The magnetization curve of a spin-½ Heisenberg strip with four sites, one triangle, one square and one pendant spin per cell

Each cell n ∈ ℤ has spins aₙ, bₙ, cₙ and dₙ of length ½ (ħ = 1), and

H = H₀ − h Sᶻ_total, with H₀ = Σₙ [0.5 (aₙ·bₙ + bₙ·cₙ + bₙ·aₙ₊₁ + cₙ·bₙ₊₁) + aₙ·cₙ + cₙ·dₙ].

Bound M, the ground state's Sᶻ per cell, for h ≥ 0.

Bounds on energies, M and h are rounded outwards (lower ones down, upper ones up). Widths come from the printed bounds.

Let e(h) be the ground-state energy per cell. At h = 1.8, the translates of

K = 0.75 a₁·b₁ − 0.25 a₂·b₂ + a₁·c₁ + 0.5 b₁·c₁ + 0.5 b₁·a₂ + c₁·d₁ + 0.5 c₁·b₂ − 1.5 aᶻ₁ − 0.3 aᶻ₂ − bᶻ₁ − 0.8 bᶻ₂ − 1.8 cᶻ₁ − 1.8 dᶻ₁

add up to H. The lowest sectors of K begin at −2.045 for total Sᶻ = 0 (20 states), −2.809 for 1 (15), −2.8302 for 2 (6) and −2.6 for 3 (1). So e(1.8) ≥ −2.831.

Below, L ≤ e comes in the same way from clusters of up to ten spins, with the best added operator that cancels between translates. These are separate certificates, which are not printed, and L(1.8) = −2.7898 improves on the bound from K. A matrix-product state with ⟨H₀⟩ ≤ ε and magnetization m (both rounded safely) gives e ≤ U = ε − hm, rounded up. Reversing all spins shows that M ≥ 0 for h > 0. A ground state at h is a trial state at h′, so (h′ − h)M ≤ U(h) − L(h′), and the best h′ on each side gives the last column. A cluster certificate proves M = 2 for h > 2.064.

h | ε | m | U | L | proved M
0 | −1.3672 | 0 | −1.3672 | −1.383 | within ±0.11
0.2 | −1.3672 | 0 | −1.3672 | −1.388 | 0 to 0.41
0.4 | −1.2213 | 0.5 | −1.4213 | −1.449 | 0.16 to 0.84
0.6 | −0.9846 | 1 | −1.5846 | −1.5893 | 0.67 to 1.01
0.8 | −0.9846 | 1 | −1.7846 | −1.7882 | 0.976 to 1.006
1 | −0.9846 | 1 | −1.9846 | −1.9881 | 0.988 to 1.007
1.2 | −0.9846 | 1 | −2.1846 | −2.1883 | 0.992 to 1.009
1.4 | −0.9846 | 1 | −2.3846 | −2.3887 | 0.994 to 1.013
1.6 | −0.9846 | 1 | −2.5846 | −2.5892 | 0.995 to 1.026
1.8 | −0.9846 | 1 | −2.7846 | −2.7898 | 0.99 to 1.20
2 | 0.1805 | 1.5976 | −3.0147 | −3.023 | 1.12 to 1.93
2.2 | 1 | 2 | −3.4 | −3.4 | 2

The trial states stay at m ≈ 0 from h = 0 to 0.2, but with U − L up to 0.0208 there, M is held only loosely. The trial state at h = 0 has, averaged over n, ⟨aₙ·bₙ⟩ = −0.129, ⟨aₙ·cₙ⟩ = −0.288, ⟨bₙ·cₙ⟩ = −0.065, ⟨bₙ·aₙ₊₁⟩ = −0.573, ⟨cₙ·dₙ⟩ = −0.618 and ⟨cₙ·bₙ₊₁⟩ = −0.157.

The trial energy −0.9846 − h exceeds L(0.6) by at most 0.0047 and L(1.8) by at most 0.0052, so 1 − 0.0047/(h − 0.6) ≤ M ≤ 1 + 0.0052/(1.8 − h) in between. For 0.9 ≤ h ≤ 1.5, this keeps M within 0.984 to 1.018, where 1 is 1/2 of saturation. The trial state at h = 0.6 has, averaged over n, ⟨aᶻₙ⟩ = 0.323, ⟨bᶻₙ⟩ = 0.470, ⟨cᶻₙ⟩ = −0.210, ⟨dᶻₙ⟩ = 0.417, ⟨aₙ·bₙ⟩ = 0.178, ⟨aₙ·cₙ⟩ = −0.546, ⟨bₙ·cₙ⟩ = −0.163, ⟨bₙ·aₙ₊₁⟩ = 0.122, ⟨cₙ·dₙ⟩ = −0.389 and ⟨cₙ·bₙ₊₁⟩ = −0.236.

At h = 1.2, the rows 0.6 and 1.8 give (−1.5893 + 2.1846)/0.6 ≤ M ≤ (−2.1846 + 2.7898)/0.6. That interval depends on the cluster (a run of sites in the order a₁, b₁, c₁, d₁, a₂, …) as follows. The row a₁…b₂ beats the −2.831 of K on the same cluster, because K has only simple weights and no other added operator.

best of up to three clusters of each length, by the sum of both L | L(0.6) | L(1.8) | M(1.2) | width, as a part of saturation | time
a₁…b₂ | −1.643 | −2.823 | 0.90 to 1.07 | 8.5% | 0.2 s
a₁…c₂ | −1.633 | −2.82 | 0.91 to 1.06 | 7.5% | 0.3 s
a₁…d₂ | −1.619 | −2.819 | 0.94 to 1.06 | 6.0% | 0.6 s
b₁…b₃ | −1.58971 | −2.811 | 0.991 to 1.044 | 2.7% | 2 s
first table (up to 10 spins) | −1.5893 | −2.7898 | 0.992 to 1.009 | 0.85% | 9 s

The rounded table can't prove an exactly flat plateau, but it limits how wide one can be. A state of magnetization M has ⟨H₀⟩ ≥ L + hM for every row of the first table. To be a ground state it must lie at or below every trial energy, which is possible only between the fields listed here for chosen values of M.

M | ⟨H₀⟩ ≥ | lowest h | highest h
0 | −1.383 | 0 | (−1.2213 + 1.383)/0.5 ≤ 0.33
1 | −0.9881 | (−0.9881 + 1.2213)/(1 − 0.5) ≥ 0.46 | (0.1805 + 0.9881)/(1.5976 − 1) ≤ 1.96